Masses 1, 2, 4 and 4 with charges 3, 2, 1 and 1 in a 3D trap, at coupling 0.2

In the 3D continuum (ħ = 1), with no exchange symmetry imposed,
H = p₁²/2 + p₂²/4 + p₃²/8 + p₄²/8 + 3r₁²/2 + r₂² + r₃²/2 + r₄²/2 + 1.2/r₁₂ + 0.6/r₁₃ + 0.6/r₁₄ + 0.4/r₂₃ + 0.4/r₂₄ + 0.2/r₃₄.
Bound the lowest energy E.

Final and intermediate bounds are rounded outwards (lower ones down, upper ones up), with their coefficients rounded in the safe direction. Gaps come from the printed bounds.

1. No repulsion. Dropping the positive repulsion leaves independent oscillators, so E ≥ (3/2)(√3 + 1 + 1/2 + 1/2) ≥ 5.598.

2. Tangents. By convexity in r², g/r ≥ 3g/(2d) − gr²/(2d³):
d = 1.5: 1.2/r₁₂ ≥ 1.2 − 0.356r₁₂²/2
d = 1.5: 0.6/r₁₃ ≥ 0.6 − 0.178r₁₃²/2
d = 1.5: 0.6/r₁₄ ≥ 0.6 − 0.178r₁₄²/2
d = 1.4: 0.4/r₂₃ ≥ 0.4285 − 0.146r₂₃²/2
d = 1.4: 0.4/r₂₄ ≥ 0.4285 − 0.146r₂₄²/2
d = 1.4: 0.2/r₃₄ ≥ 0.2142 − 0.073r₃₄²/2
The potential is then at least 3.4712 + Σ Kᵢⱼrᵢ·rⱼ/2, with K = [2.288, 0.356, 0.178, 0.178; 0.356, 1.352, 0.146, 0.146; 0.178, 0.146, 0.603, 0.073; 0.178, 0.146, 0.073, 0.603].

3. A sum of squares. For symmetric B and the mass matrix M, Σ ‖(∇ⱼ + (Br)ⱼ)ψ‖²/(2mⱼ) ≥ 0 says that the kinetic energy plus r·BM⁻¹Br/2 is at least (3/2)Σ Bᵢᵢ/mᵢ. B = [1.5, 0.15, 0.09, 0.09; 0.15, 1.62, 0.11, 0.11; 0.09, 0.11, 1.52, 0.08; 0.09, 0.11, 0.08, 1.52] leaves
K − BM⁻¹B = [0.0227, 0.00455, −0.00125, −0.00125; 0.00455, 0.01125, −0.0006, −0.0006; −0.00125, −0.0006, 0.00965, −0.00195; −0.00125, −0.0006, −0.00195, 0.00965],
which is diagonally dominant, hence nonnegative. Dropping it, E ≥ 3.4712 + (3/2)(1.5 + 1.62/2 + 1.52/4 + 1.52/4) ≥ 8.076.

4. A Gaussian trial state. In exp(−r·Cr/20), ⟨pᵢ²⟩ = 0.15Cᵢᵢ, and each Cartesian component has the covariance 5C⁻¹. A component of rᵢⱼ has the variance σ² = 5(C⁻¹ᵢᵢ + C⁻¹ⱼⱼ − 2C⁻¹ᵢⱼ), and ⟨1/rᵢⱼ⟩ = √(2/π)/σ. Take C = [14, 2, 1, 1; 2, 15, 1, 1; 1, 1, 14, 1; 1, 1, 1, 14], whose leading minors are 14, 206, 2859, 39520, with C⁻¹ = [2899, −364, −169, −169; −364, 2704, −156, −156; −169, −156, 2859, −181; −169, −156, −181, 2859]/39520.
Kinetic energy: 0.075(14 + 15/2 + 14/4 + 14/4) = 2.1375
Trap: (15/2)(3·2899 + 2·2704 + 2859 + 2859)/39520 ≤ 3.7620
Repulsion: √(15808/π)·(1.2/√6331 + 0.6/√6096 + 0.6/√6096 + 0.4/√5875 + 0.4/√5875 + 0.2/√6080) ≤ 3.0824
So E ≤ 2.1375 + 3.7620 + 3.0824 ≤ 8.982.

Result: 8.076 ≤ E ≤ 8.982. The gap is 26.8% of the trial energy's rise above step 1, 3.384.

Second case. With no exchange symmetry imposed,
H = p₁²/2 + p₂²/4 + p₃²/8 + p₄²/8 + 3r₁²/2 + r₂² + r₃²/2 + r₄²/2 + 3/r₁₂ + 1.5/r₁₃ + 1.5/r₁₄ + 1/r₂₃ + 1/r₂₄ + 0.5/r₃₄.

1. No repulsion. As in the last case.

2. Tangents. By convexity in r², g/r ≥ 3g/(2d) − gr²/(2d³):
d = 1.7: 3/r₁₂ ≥ 2.6470 − 0.611r₁₂²/2
d = 1.7: 1.5/r₁₃ ≥ 1.3235 − 0.306r₁₃²/2
d = 1.7: 1.5/r₁₄ ≥ 1.3235 − 0.306r₁₄²/2
d = 1.7: 1/r₂₃ ≥ 0.8823 − 0.204r₂₃²/2
d = 1.7: 1/r₂₄ ≥ 0.8823 − 0.204r₂₄²/2
d = 2: 0.5/r₃₄ ≥ 0.375 − 0.063r₃₄²/2
The potential is then at least 7.4336 + Σ Kᵢⱼrᵢ·rⱼ/2, with K = [1.777, 0.611, 0.306, 0.306; 0.611, 0.981, 0.204, 0.204; 0.306, 0.204, 0.427, 0.063; 0.306, 0.204, 0.063, 0.427].

3. A sum of squares. B = [1.3, 0.3, 0.17, 0.17; 0.3, 1.31, 0.16, 0.16; 0.17, 0.16, 1.22, 0.03; 0.17, 0.16, 0.03, 1.22] leaves
K − BM⁻¹B = [0.02755, 0.0109, 0.007875, 0.007875; 0.0109, 0.02015, −0.0018, −0.0018; 0.007875, −0.0018, 0.012975, 0.003; 0.007875, −0.0018, 0.003, 0.012975],
which is diagonally dominant, hence nonnegative. Dropping it, E ≥ 7.4336 + (3/2)(1.3 + 1.31/2 + 1.22/4 + 1.22/4) ≥ 11.281.

4. A Gaussian trial state. Take C = [13, 3, 2, 2; 3, 12, 2, 2; 2, 2, 10, 1; 2, 2, 1, 10], whose leading minors are 13, 147, 1394, 13185, with C⁻¹ = [1116, −225, −162, −162; −225, 1215, −180, −180; −162, −180, 1394, −71; −162, −180, −71, 1394]/13185.
Kinetic energy: 0.075(13 + 12/2 + 10/4 + 10/4) = 1.8
Trap: (15/2)(3·1116 + 2·1215 + 1394 + 1394)/13185 ≤ 4.8726
Repulsion: √(5274/π)·(3/√2781 + 1.5/√2834 + 1.5/√2834 + 1/√2969 + 1/√2969 + 0.5/√2930) ≤ 6.5222
So E ≤ 1.8 + 4.8726 + 6.5222 ≤ 13.195.

Result: 11.281 ≤ E ≤ 13.195. The gap is 25.2% of the trial energy's rise above step 1, 7.597.

Third case. With no exchange symmetry imposed,
H = p₁²/2 + p₂²/4 + p₃²/8 + p₄²/8 + 3r₁²/2 + r₂² + r₃²/2 + r₄²/2 + 6/r₁₂ + 3/r₁₃ + 3/r₁₄ + 2/r₂₃ + 2/r₂₄ + 1/r₃₄.

1. No repulsion. Dropping the positive repulsion leaves independent oscillators, so E ≥ (3/2)(√3 + 1 + 1/2 + 1/2) ≥ 5.59.

2. Tangents. By convexity in r², g/r ≥ 3g/(2d) − gr²/(2d³):
d = 2: 6/r₁₂ ≥ 4.5 − 0.75r₁₂²/2
d = 2: 3/r₁₃ ≥ 2.25 − 0.375r₁₃²/2
d = 2: 3/r₁₄ ≥ 2.25 − 0.375r₁₄²/2
d = 2: 2/r₂₃ ≥ 1.5 − 0.25r₂₃²/2
d = 2: 2/r₂₄ ≥ 1.5 − 0.25r₂₄²/2
d = 2: 1/r₃₄ ≥ 0.75 − 0.125r₃₄²/2
The potential is then at least 12.75 + Σ Kᵢⱼrᵢ·rⱼ/2, with K = [1.5, 0.75, 0.375, 0.375; 0.75, 0.75, 0.25, 0.25; 0.375, 0.25, 0.25, 0.125; 0.375, 0.25, 0.125, 0.25].

3. A sum of squares. B = [1.17, 0.43, 0.24, 0.24; 0.43, 1.03, 0.2, 0.2; 0.24, 0.2, 0.8, 0.12; 0.24, 0.2, 0.12, 0.8] leaves
K − BM⁻¹B = [0.00985, 0.00145, −0.004, −0.004; 0.00145, 0.01465, −0.0022, −0.0022; −0.004, −0.0022, 0.0088, −0.0006; −0.004, −0.0022, −0.0006, 0.0088],
which is diagonally dominant, hence nonnegative. Dropping it, E ≥ 12.75 + (3/2)(1.17 + 1.03/2 + 0.8/4 + 0.8/4) ≥ 15.87.

4. A Gaussian trial state. Take C = [11, 5, 3, 3; 5, 10, 2, 2; 3, 2, 7, 1; 3, 2, 1, 7], whose leading minors are 11, 85, 521, 3192, with C⁻¹ = [432, −168, −120, −120; −168, 420, −42, −42; −120, −42, 521, −11; −120, −42, −11, 521]/3192.
Kinetic energy: 0.075(11 + 10/2 + 7/4 + 7/4) ≤ 1.463
Trap: (15/2)(3·432 + 2·420 + 521 + 521)/3192 ≤ 7.468
Repulsion: √(1276.8/π)·(6/√1188 + 3/√1193 + 3/√1193 + 2/√1025 + 2/√1025 + 1/√1064) ≤ 10.149
So E ≤ 1.463 + 7.468 + 10.149 = 19.08.

Result: 15.87 ≤ E ≤ 19.08. The gap is 23.8% of the trial energy's rise above step 1, 13.49.